Lattice gas on a chain with the infinite-range repulsion 1296/r⁴, altered at short range

Each site of an infinite chain holds at most one classical particle, and every pair at distance r costs V(r) = 1296/r⁴, except that V(1) = 48. Bound the least energy per site, E₀, over all configurations of density θ = 1/4, 3/11, 3/8 or 2/5.

Bounds, including those on the terms of a sum, are rounded outwards (lower ones down, upper ones up). Gaps come from the printed bounds.

Number the particles along the chain. The distance from one to its k-th successor is an integer with mean k/θ. If a potential U is convex, Jensen's inequality says that it costs least when that distance takes only the two nearest integers. Summing over k gives Hubbard's lower bound.

Here V = 48, 81, 16, 81/16, 2.0736, 1, … is not convex, as its second difference is −98 at r = 2. The greatest convex U below V differs from it in U(2) = 32.

Another bound treats distances below R exactly, by a linear program over the frequencies of R-site windows. The positive tail can be dropped, or kept as a convex potential by extending it linearly inwards. For R = 2 the extension is 146 at r = 1, which leaves −98 for the windows. Hubbard's bound on the convex part is then added to theirs.

At θ = 1/4, k = 1 costs at least U(4) = 5.0625 per particle. Each further step in k adds 4 to the distances, and all those terms add at least 0.4167. The sum, times θ, gives E₀ ≥ 1.3698. Particles at ⌊k/θ⌋ repeat 1000 and have just these distances, at all of which U = V, so they are a ground state, and the same series, rounded up, gives E₀ ≤ 1.3699.

At θ = 3/11, k = 1 to 3 cost at least (U(3) + 2U(4))/3 ≥ 8.7083, (2U(7) + U(8))/3 ≥ 0.4653 and U(11) ≥ 0.0885 per particle. Each further 3 in k adds 11 to the distances, and all those terms add at least 0.0540. The sum, times θ, gives E₀ ≥ 2.5407. Particles at ⌊k/θ⌋ repeat 10010001000 and have just these distances, at all of which U = V, so they are a ground state, and the same series, rounded up, gives E₀ ≤ 2.5408.

At θ = 3/8, k = 1 to 3 cost at least (U(2) + 2U(3))/3 ≥ 21.33333, (2U(5) + U(6))/3 ≥ 1.71573 and U(8) ≥ 0.31640 per particle. Each further 3 in k adds 8 to the distances, and all those terms add at least 0.19434. The sum, times θ, gives E₀ ≥ 8.8349. The most even pattern, 10100100 repeated, has E ≤ 14.9600. Repeating 1100100100100100 does better, with E ≤ 9.0962. So Hubbard's bound leaves a gap of 2.9% of that energy. The table gives the lower bounds from windows, with their gaps.

R | tail dropped | tail kept
2 | 0 (100%) | −21.7901 (340%)
6 | 8.6328 (5.1%) | 9.0743 (0.24%)
8 | 8.9840 (1.2%) | 9.0939 (0.025%)
10 | 9.0210 (0.83%) | 9.0939 (0.025%)

So 9.0939 ≤ E₀ ≤ 9.0962.

At θ = 2/5, k = 1 to 2 cost at least (U(2) + U(3))/2 = 24 and U(5) ≥ 2.073 per particle. Each further 2 in k adds 5 to the distances, and all those terms add at least 0.677. The sum, times θ, gives E₀ ≥ 10.700. The most even pattern, 10100 repeated, has E ≤ 20.501. Repeating 1100100100 does better, with E ≤ 11.096. So Hubbard's bound leaves a gap of 3.6%.

R | tail dropped | tail kept
2 | 0 (100%) | −18.700 (269%)
6 | 10.612 (4.4%) | 11.083 (0.12%)
8 | 10.974 (1.1%) | 11.093 (0.027%)
10 | 10.994 (0.92%) | 11.093 (0.027%)

So 11.093 ≤ E₀ ≤ 11.096.

The linear programs took 0.3 s.